Choosing moments to bound the energy of a C₁₁H₁₁ non-Kekulé triradical with one hexagon in the Pariser–Parr–Pople model

The molecule is C₁₁H₁₁, with the SMILES [CH2]C(=C)c1c([CH2])cccc1[CH2]. Its 11 carbons, numbered in that order, have one π orbital each, and the 11 bonds are 1–2–3, 4–5–6, 7–8–9–10–11, 2–4, 4–10 and 5–7. The Hamiltonian is H = −t Σ hᵢⱼ + U Σ nᵢ↑nᵢ↓ + Σ Vᵢⱼ(nᵢ − 1)(nⱼ − 1), where hᵢⱼ = Σσ (c†ᵢσ cⱼσ + h.c.) hops along a bond. Here t = 2.4 eV and U = 8 eV. The geometry is idealized as flat, with bonds of 1.4 Å, regular rings, radial bonds from the rings and 120° angles in the chains; 1–2–4–5 is trans. The last sum has each pair of atoms once. At r Å apart, Vᵢⱼ is the screened form U/(2√(1 + 0.6117r²)) rounded to 0.01 eV, which at the shortest distances gives 2.70 eV at 1.40 Å, 1.87 eV at 2.42 Å and 1.66 eV at 2.80 Å.

E₀ is the lowest energy of this finite lattice model with 11 π electrons. Which of 11 families of constraints raise a lower bound on it most cheaply?

Bounds are rounded outwards (lower ones down, upper ones up). Unless stated otherwise, gaps and percentages come from the printed numbers.

The Hückel levels are ±5.5844, ±3.8593, ±3.3941, ±2.4000 and 0 (three times) eV, so 11 free electrons leave an open shell, with three in the three orbitals at 0 eV, at a total of −30.48 eV. With the interaction, the best determinant found, with Sᶻ = 3/2, gives E₀ ≤ −18.322 eV, and a Lanczos vector of spin 3/2 over 213,444 determinants gives E₀ ≤ −19.651 eV. Their difference, 1.329 eV, serves as the correlation energy.

A ground state chosen with total Sᶻ = ½ makes the matrix ⟨A†B⟩ positive semidefinite for A, B in any list of operators, and has ⟨A†(Σnᵢ − 11)⟩ = ⟨A†(Sᶻ − ½)⟩ = 0, so the least ⟨H⟩ under these conditions is a lower bound. The first list has 1, cᵢσ, nᵢ, nᵢ↑nᵢ↓, cᵢ↑cᵢ↓, the spins Sᵢ and their adjoints. Averaging over particle–hole conjugation and the symmetry (1↔3, 5↔10, 6↔11, 7↔9) leaves 258 unknown moments, and the bound is −30.476 eV, which up to rounding is no better than dropping the interaction. No state has the optimal moments found. They make atom 2 empty, single and double with probabilities p₀ = 0.000, p₁ = 1.000 and p₂ = 0.000, for which Cauchy–Schwarz limits √(⟨h₁₂⟩² + ⟨h₂₃⟩² + ⟨h₂₄⟩²) to √(8p₁)(√p₀ + √p₂) = 0.00, yet they have √(1.265² + 1.265² + 0.839²) = 1.98.

At atom 2 the equations of motion are
  [c₂↑, H] = −2.4c₁↑ − 2.4c₃↑ − 2.4c₄↑ + 8n₂↓c₂↑ + φc₂↑,
  [n₂↓c₂↑, H] = 8n₂↓c₂↑ + φn₂↓c₂↑ − 2.4(n₂↓c₁↑ − S⁻₂c₁↓ + c†₁↓c₂↑c₂↓) − 2.4(n₂↓c₃↑ − S⁻₂c₃↓ + c†₃↓c₂↑c₂↓) − 2.4(n₂↓c₄↑ − S⁻₂c₄↓ + c†₄↓c₂↑c₂↓),
where φ = 2.7(n₁ − 1) + 2.7(n₃ − 1) + 2.7(n₄ − 1) + 1.87(n₅ − 1) + … is the potential of the other atoms.
They suggest some of these 11 candidates, each taken together with adjoints, spin-rotated images and i ↔ j:
- Hubbard operators: nᵢ↓cᵢ↑ on the 11 atoms
- bond hops: c†ᵢσ cⱼσ′ on the 11 bonds
- spin-dressed electrons: Sᶻᵢcⱼ↑ + S⁻ᵢcⱼ↓ on the 11 bonds
- charge-dressed electrons: nᵢcⱼ↑ on the 11 bonds
- pair-dressed holes: c†ⱼ↓cᵢ↑cᵢ↓ on the 11 bonds
- electron triples: cᵢ↑cᵢ↓cⱼ↑ on the 11 bonds
- exchange operators: Sᵢ·Sⱼ on the 11 bonds
- distant spin dressings: Sᶻᵢcₖ↑ + S⁻ᵢcₖ↓ on the 15 pairs i, k two bonds apart
- distant pairs: cᵢσ cₖσ′ on the 15 pairs i, k two bonds apart
- two-site density matrices: ρ ⪰ 0 on the 11 bonds
- three-site density matrices: ρ ⪰ 0 on the 15 connected triples

Each round tries every candidate left. The table gives the share of the remaining gap that it closes, and in brackets the moments that it adds. Of those that close at least 2% and a third of the round's largest share, the best per added moment is kept. A row ends when its family is kept. We stop after six rounds. Figures for sets whose bounds aren't printed use unrounded values.

candidate | round 1 | round 2 | round 3 | round 4 | round 5 | round 6
Hubbard operators | 74% (89) | 64% (71)
bond hops | 76% (374) | 67% (362) | 32% (362) | 46% (323)
spin-dressed electrons | 0% (242) | 42% (224) | 46% (324)
charge-dressed electrons | 51% (227) | 30% (209) | 29% (309) | 31% (475) | 18% (451) | 16% (382)
pair-dressed holes | 40% (215) | 18% (203) | 6% (303) | 4% (484) | 12% (466) | 10% (382)
electron triples | 0% (151) | 6% (139) | 0% (139) | 0% (130) | 1% (121) | 1% (82)
exchange operators | 0% (130) | 0% (130) | 0% (130) | 0% (130) | 0.1% (170) | 0% (131)
distant spin dressings | 0% (361) | 11% (361) | 25% (472) | 15% (775) | 23% (724) | 13% (694)
distant pairs | 1% (258) | 5% (258) | 0.2% (243) | 6% (243) | 4% (201) | 0% (201)
two-site density matrices | 30% (18)
three-site density matrices | 60% (717) | 42% (699) | 21% (675) | 26% (573) | 23% (516)

round | added | moments | largest block | seconds for the kept set | E₀ ≥ | gap/correlation energy
1 | two-site density matrices | 276 | 14 | 0.3 | −27.178 | 566%
2 | Hubbard operators | 347 | 14 | 0.4 | −22.342 | 202%
3 | spin-dressed electrons | 671 | 26 | 0.6 | −21.117 | 110%
4 | bond hops | 994 | 26 | 1.3 | −20.437 | 59%
5 | three-site density matrices | 1510 | 26 | 4.2 | −20.259 | 46%
6 | charge-dressed electrons | 1892 | 38 | 10 | −20.161 | 38%

The spin-dressed electrons work together with the two-site density matrices: they raise the bound by under 0.001 eV in round 1, but by 3.195 eV in round 2. Once the Hubbard operators are in, the gain from bond hops falls from 5.043 eV to 0.847 eV. Leaving one family out of the final set multiplies its gap by 1.00 (two-site density matrices), 1.48 (Hubbard operators), 2.5 (spin-dressed electrons), 1.49 (bond hops), 1.27 (three-site density matrices) and 1.19 (charge-dressed electrons).

Here are some uncertified moments of the optima found, beside the symmetry-averaged trial state's. Some spin correlations are left out.

moment | round 1 | round 2 | round 6 | trial state
⟨n₁↑n₁↓⟩ | 0.059 | 0.071 | 0.089 | 0.092
⟨n₂↑n₂↓⟩ | 0.060 | 0.175 | 0.173 | 0.178
⟨n₄↑n₄↓⟩ | 0.052 | 0.140 | 0.160 | 0.167
⟨n₅↑n₅↓⟩ | 0.056 | 0.176 | 0.176 | 0.183
⟨n₆↑n₆↓⟩ | 0.049 | 0.070 | 0.089 | 0.092
⟨h₁₂⟩ | 1.219 | 1.183 | 1.127 | 1.152
⟨h₂₄⟩ | 0.938 | 0.843 | 0.843 | 0.781
⟨h₄₅⟩ | 1.012 | 0.965 | 0.966 | 0.961
⟨h₅₆⟩ | 1.101 | 1.191 | 1.123 | 1.134
⟨h₅₇⟩ | 1.205 | 1.020 | 1.008 | 0.990
⟨S₁·S₂⟩ | – | – | −0.261 | −0.268
⟨S₂·S₄⟩ | – | – | −0.144 | −0.113
⟨S₄·S₅⟩ | – | – | −0.168 | −0.161
⟨S₅·S₆⟩ | – | – | −0.256 | −0.256

The mean occupations per one-electron orbital, each rounded on its own, are:

level | round 1 | round 2 | round 6 | trial state
−5.5844 | 1.995 | 1.980 | 1.957 | 1.956
−3.8593 | 1.996 | 1.953 | 1.924 | 1.921
−3.3941 | 1.986 | 1.942 | 1.917 | 1.911
−2.4000 | 1.995 | 1.885 | 1.864 | 1.869
0.0000 | 1.000 | 1.000 | 1.000 | 1.000
2.4000 | 0.005 | 0.115 | 0.136 | 0.131
3.3941 | 0.014 | 0.059 | 0.083 | 0.089
3.8593 | 0.004 | 0.047 | 0.076 | 0.079
5.5844 | 0.005 | 0.020 | 0.043 | 0.044

With the multipliers checked in interval arithmetic, the families kept give −20.161 ≤ E₀ ≤ −19.651 eV. For the plain Hubbard model on the same graph, in units of t, here is the bracket with the first list and Hubbard operators, and the share of it that one more family closes.

model | Hubbard, U = 1t | Hubbard, U = 2t | Hubbard, U = 4t
E₀ ≤ | −10.486 | −8.639 | −5.980
E₀ ≥ | −10.850 | −9.323 | −7.075
bond hops | 1% | 2% | 4%
spin-dressed electrons | 68% | 64% | 59%
charge-dressed electrons | 11% | 14% | 18%
pair-dressed holes | 8% | 7% | 6%
electron triples | 0% | 0% | 0%
exchange operators | 0% | 0% | 0%
distant spin dressings | 53% | 42% | 28%
distant pairs | 0% | 0% | 0%
two-site density matrices | 0% | 0% | 0%
three-site density matrices | 18% | 19% | 21%